Rabi model: lowest level of a sector

A doublet (σz = ±1, σ₊ = σ₋† = |↑⟩⟨↓|) couples to an untruncated oscillator a. In units of a's quantum,
H = a†a + 0.25σz + 1.5(a + a†)(σ₊ + σ₋).
Enclose the lowest energy E among the states that H connects to |0,↓⟩ (no quanta).

Bounds are rounded outwards (lower ones down, upper ones up). Gaps, misses and percentage errors come from the printed numbers.

aσ₊ annihilates |0,↓⟩, and a†σ₊ and a†σ₋ alternately generate |0,↓⟩, |1,↑⟩, |2,↓⟩, |3,↑⟩, |4,↓⟩, …. In this chain d(n) = ⟨n|H|n⟩ and β(n) = ⟨n−1|H|n⟩², counting sites from 0.
|2j,↓⟩: d(2j) = 2j − 0.25, β(2j) = 2.25(2j).
|2j+1,↑⟩: d(2j+1) = (2j+1) + 0.25 = 2j + 1.25, β(2j+1) = 2.25(2j+1).
Thus d = −0.25, 1.25, 1.75, 3.25, 3.75, 5.25, 5.75, 7.25, … and β = 0, 2.25, 4.5, 6.75, 9, 11.25, 13.5, 15.75, ….

For any weight q > 0, a link can lower the energy by at most qψ(n)² + (β/q)ψ(n−1)², by a completed square. So H ≥ diag R, with R(n) = d(n) − q(n) − β(n+1)/q(n+1) and q(0) = 0. The weights q(2j) = 2j and q(2j+1) = 2j+1 give
R(2j) = 2j − 0.25 − 2j − 2.25 = −2.5,
R(2j+1) = 2j + 1.25 − (2j+1) − 2.25 = −2.
So R = −2.5, −2, −2.5, −2, −2.5, … and E ≥ R(0) = −2.5.

Now keep sites 0 to 10 exact. For the tail, q(2j) = 0.9(2j) and q(2j+1) = 0.9(2j+1) give
R(2j) = 2j − 0.25 − 0.9(2j) − 2.5 = 0.2j − 2.75,
R(2j+1) = 2j + 1.25 − 0.9(2j+1) − 2.5 = 0.2j − 2.15.
Beyond site 10, R(n) ≥ R(12) = −1.55 ≥ x = −2.262, so there the pivots of H − x, eliminated inwards by p(n) = d(n) − x − β(n+1)/p(n+1), are at least q(n). From q(11) = 9.9, rounding down:
p(10): 12.012 − 24.75/9.9 → 9.512
p(9): 11.512 − 22.5/9.512 → 9.146
p(8): 10.012 − 20.25/9.146 → 7.797
p(7): 9.512 − 18/7.797 → 7.203
p(6): 8.012 − 15.75/7.203 → 5.825
p(5): 7.512 − 13.5/5.825 → 5.194
p(4): 6.012 − 11.25/5.194 → 3.846
p(3): 5.512 − 9/3.846 → 3.171
p(2): 4.012 − 6.75/3.171 → 1.883
p(1): 3.512 − 4.5/1.883 → 1.122
p(0): 2.012 − 2.25/1.122 → 0.006
All are positive, so E ≥ −2.262. The state ψ = (33, −44, 50, −41, 32, −21, 13, −7, 4, −2, 1) has Σψ² = 8910 and Σdψ² = −272.25 + 2420 + 4375 + 5463.25 + 3840 + 2315.25 + 971.75 + 355.25 + 124 + 37 + 9.75 = 19639, and the links subtract 2(1452√2.25 + 2200√4.5 + 2050√6.75 + 1312√9 + 672√11.25 + 273√13.5 + 91√15.75 + 28√18 + 8√20.25 + 2√22.5) ≥ 39778.8, so ⟨H⟩ ≤ (19639 − 39778.8)/8910 ≤ −2.26.

The coupling lowers the level by S = d(0) − E ≈ 2.01. Each row is a separate certificate, whose pivots keep more digits than the worked ones.
last site kept | lower (pivots) | upper (chain cut there) | gap/S | time
1 | −2.55 (tail) | −1.17 | 0.69 | 3 ms
3 | −2.35 (tail) | −1.94 | 0.20 | 3 ms
5 | −2.271 | −2.194 | 0.038 | 4 ms
8 | −2.2614 | −2.2581 | 0.0016 | 4 ms
12 | −2.2608115 | −2.2608039 | 3.8e-6 | 3 ms
15 | −2.260810401 | −2.260810369 | 1.6e-8 | 4 ms
(tail): set by the least R further out.

The bound −2.5 misses by 12% of S, of which 96.6% is ⟨R⟩ − R(0) and 3.4% the dropped squares. Uncertified, ⟨a†a⟩ ≈ 2.21 and ⟨σz⟩ ≈ −0.076.

Second-order perturbation theory about site 0 gives −0.25 − 2.25/1.5 ≈ −1.750, which is too high by 25% of S. Fourth order adds (2.25/1.5²)(2.25/1.5 − 4.5/2) ≈ −0.750, and the sum, −2.500, is too low by 12% of S. Without the odd links (rotating-wave approximation) the lowest level is in the pair |1,↑⟩, |2,↓⟩, at 1.5 − √(0.25² + 4.5) ≈ −0.6360, which is too high by 81% of S.

With the couplings scaled by λ, new round weights, and the miss and S taken from each row's upper bound:
λ | bound from the least R | E | its miss/S
0.25 | −0.4375 | [−0.3467, −0.3466] | 94%
0.5 | −0.813 | [−0.672, −0.671] | 34%
1.5 | −5.875 | [−5.066, −5.065] | 17%
2 | −9.250 | [−9.002, −9.001] | 2.8%
3 | −20.500 | [−20.251, −20.250] | 1.3%